H beside a point charge of −0.25 at a separation of 1.5: finding a lower bound with a short, complete proof

An electron moves around two fixed point charges on the z axis: A, of charge 1, at z = −0.75, and B, of charge −0.25, at z = 0.75. Its distances are a from A and b from B. E is the ground-state energy. In atomic units, without the constant Coulomb energy between A and B,
  H = −∇²/2 + V, with V = 1/(4b) − 1/a.
A large variational calculation gives a computed E, which guides the searches but is not used in the proofs. The task is to prove a lower bound without a basis set, and to find an upper bound.

The configurations are |a − b| ≤ 1.5 ≤ a + b. Let c = (a² + b² − 2.25)/(2ab), the cosine of the angle between the directions to A and B. The lowest state is unique and has no nodes, so it is a function of a and b. With Δ = ∇²,
  |∇a|² = 1, |∇b|² = 1, ∇a·∇b = c, Δa = 2/a, Δb = 2/b.

The local energy of φ = exp(−S) is
  W = Hφ/φ = V + ΔS/2 − |∇S|²/2.
For any state ψ of this form, integration by parts gives ⟨ψ|H − W|ψ⟩ = ∫|∇ψ − ψ∇φ/φ|²/2 ≥ 0, so E ≥ inf W (Barta's inequality). Here S must be finite inside the region. It may have cusps, but no kink across a surface, which would add a delta function to W. To be checked by hand, the proof must be short, so allow at most 25 terms in the numerator of W minus a constant, as one fraction in a and b. Limits are for ε → 0⁺. Proved bounds are rounded outwards, the window comes from the printed bounds, and its percentage is rounded up.

A beam search adds simple terms to S one at a time, within that limit, with constants sized from the variational calculation. At each step it keeps up to three forms of S, judged by their gap to the computed E and the length of the numerator, and in all it tries about 55. The steps below retrace the start of the winning form, and show in hindsight that all but the last fall short of the final bound. Each new term is compared with others that are picked afterwards, from those that do clearly worse, or from the best few of those that are too long for the search.

Start with S = αa + βb, for which
  W = (α − 1)/a + (4β + 1)/(4b) − α²/2 − β²/2 − αβc.
A search over simple configurations finds a few that bound inf W from above.
  At a = ε, b = 1.5 + ε (at A), εW tends to C₁ = α − 1, which must not be negative.
  At a = 1/ε + 1.5, b = 1/ε (far away, on the axis, on the side of B), W tends to W₁ = −α²/2 − αβ − β²/2.
  At a = 0.5, b = 1 (between A and B, on the side of A), W is W₂ = −α²/2 + αβ − β²/2 + 2α + β − 7/4.
So inf W ≤ 2W₁/3 + W₂/3 + C₁/3 = −α²/2 − αβ/3 − β²/2 + α + β/3 − 11/12 = −5/12 − (3α + β − 3)²/18 − 4β²/9. Whatever the coefficients, that is at most −0.416.

Some candidates for a term γf, with all the coefficients optimized (computed):
  f | terms in the numerator | best γ | inf W
  a/(2 + b) | 21 | 0.28 | −0.371
  ln(2 + a²) | 18 | 0.079 | −0.403
  ln(5 + a² + b²) | 28 | 0.15 | −0.394
  1/(a² + b²) | 46 | −0.073 | −0.395
The winning form has f = a/(2 + b), for which Δf = 2/(a(2 + b)) − 2a/(b(2 + b)²) − 2c/(2 + b)² + 2a/(2 + b)³, so that S = αa + βb + γa/(2 + b).
The winning form has one more term, b²/(2 + b), which raises inf W to about −0.3690 (computed). But no short proof is found beyond this step, so stop here.
This step's optimum has α ≈ 0.929, β ≈ −0.0678 and γ ≈ 0.276. To leave room to round the coefficients, aim for E ≥ −0.372. No short proof of that is found, nor of E ≥ −0.374, so settle for E ≥ −0.38.

Round the coefficients to fractions one at a time, optimizing the rest again. Repeat with larger denominators, and keep the shortest proof found. With S = 14a/15 − b/15 + 3a/(10(2 + b)),
  ∂S/∂a = 14/15 + 3/(10(2 + b)) = (65 + 28b)/(30(2 + b))
  ∂S/∂b = −1/15 − 3a/(10(2 + b)²) = −(8 + 9a + 8b + 2b²)/(30(2 + b)²)
  ΔS = 28/(15a) − 2/(15b) + 3/(5a(2 + b)) − 3a/(5b(2 + b)²) − 3c/(5(2 + b)²) + 3a/(5(2 + b)³)
Multiply W + 0.38 by D = 7200ab(2 + b)⁴, which is positive, one part at a time:
  D(V + 0.38) = 28800a − 115200b + 101376ab − 230400b² + 130752ab² − 172800b³ + 80064ab³ − 57600b⁴ + 23688ab⁴ − 7200b⁵ + 2736ab⁵
  DΔS/2 = 9720 − 7680a + 134520b − 12960a² − 15360ab + 239070b² − 8640a²b − 11520ab² + 169920b³ − 1080a²b² − 3840ab³ + 54840b⁴ − 480ab⁴ + 6720b⁵
  D|∇S|²/2 = 4ab(2 + b)²(65 + 28b)² − (2 + b)(65 + 28b)(8 + 9a + 8b + 2b²)(−9 + 4a² + 4b²) + 4ab(8 + 9a + 8b + 2b²)²
    = 9360 + 10530a + 18072b − 4160a² + 77657ab + 8908b² − 4680a³ − 7456a²b + 123940ab² − 3838b³ − 4032a³b − 5232a²b² + 83712ab³ − 5304b⁴ − 1008a³b² − 1720a²b³ + 26224ab⁴ − 1864b⁵ − 224a²b⁴ + 3152ab⁵ − 224b⁶
  N = D(W + 0.38) = 360 + 10590a + 1248b − 8800a² + 8359ab − 238b² + 4680a³ − 1184a²b − 4708ab² + 958b³ + 4032a³b + 4152a²b² − 7488ab³ + 2544b⁴ + 1008a³b² + 1720a²b³ − 3016ab⁴ + 1384b⁵ + 224a²b⁴ − 416ab⁵ + 224b⁶
Take out squares, and factors that can't be negative in any configuration:
  N = b(2b − 3a)²(441a + 3816b + 672ab + 1732b²)/6 + 3b(5 − 2b)²(8 + 157a + 23a²)/2 + 2(1000a + 200ab + 91b³)(5 − 3a)²/5 + 208b⁴(b − a)² + 360 + 590a + 948b + 3200a² + 943ab/2 + 2b² + 1080a³ + 707a²b/2 + 2ab² + 5301a³b/2 + 2a²b³/5 + 688b⁵/3 + 16a²b⁴ + 16b⁶
In the final forms, every term is a product of squares and of factors that are nonnegative in the allowed ranges, so W ≥ −0.38 everywhere, and E ≥ −0.38.

For an upper bound, try ψ = P exp(−S), with S = α(a + b) and P a polynomial. With the parameters optimized (computed), a constant polynomial gives −0.2381. Add up to three more terms, one at a time, for as long as each closes at least 5% of the gap to the computed E and leaves the working short.
For the first of them, 13 candidates are tried. The best, and a few of those that do clearly worse, would give:
  b⁴: −0.3095
  a³: −0.2395
  b²: −0.3431
  (a − b)⁴: −0.2383
Keep b².
The other 12 are tried for the next term, and are listed in the same way:
  b: −0.3431
  a: −0.3539
  b³: −0.3478
Keep a.
The other 11 are tried for the next term, and are listed in the same way:
  b⁴: −0.3569
  a²: −0.3540
  b: −0.3540
Keep b⁴.

Take S = 6(a + b)/7 and P = 30 + 16b² − 9a + b⁴. By the variational principle E ≤ ⟨WP² + |∇P|²/2⟩/⟨P²⟩, where ⟨X⟩ is the mean of X with weight exp(−2S). Here
  W = V + ΔS/2 − |∇S|²/2 = −1/(7a) + 31/(28b) − 36(1 + c)/49
  P² = 900 − 540a + 81a² + 960b² − 288ab² + 316b⁴ − 18ab⁴ + 32b⁶ + b⁸
  |∇P|²/2 = 81/2 + 512b² − 288bc + 128b⁴ − 36b³c + 8b⁶
Put a = 0.75(λ + μ) and b = 0.75(λ − μ). The volume element is proportional to λ² − μ², with μ from −1 to 1 and λ from 1 to ∞. Every integrand is then a polynomial times exp(−kλ), and the integrals Aₙ of λⁿ exp(−kλ) obey Aₙ = A₀ + nAₙ₋₁/k.
With the exact means, ⟨P²⟩ ≈ 5316.0 and ⟨WP² + |∇P|²/2⟩ ≈ −1896.4, which proves E ≤ −0.3567.

Together, −0.38 ≤ E ≤ −0.3567, a window of 0.0233. The continuum starts at 0, so the state is bound, and the window is at most 6.6% of its binding energy.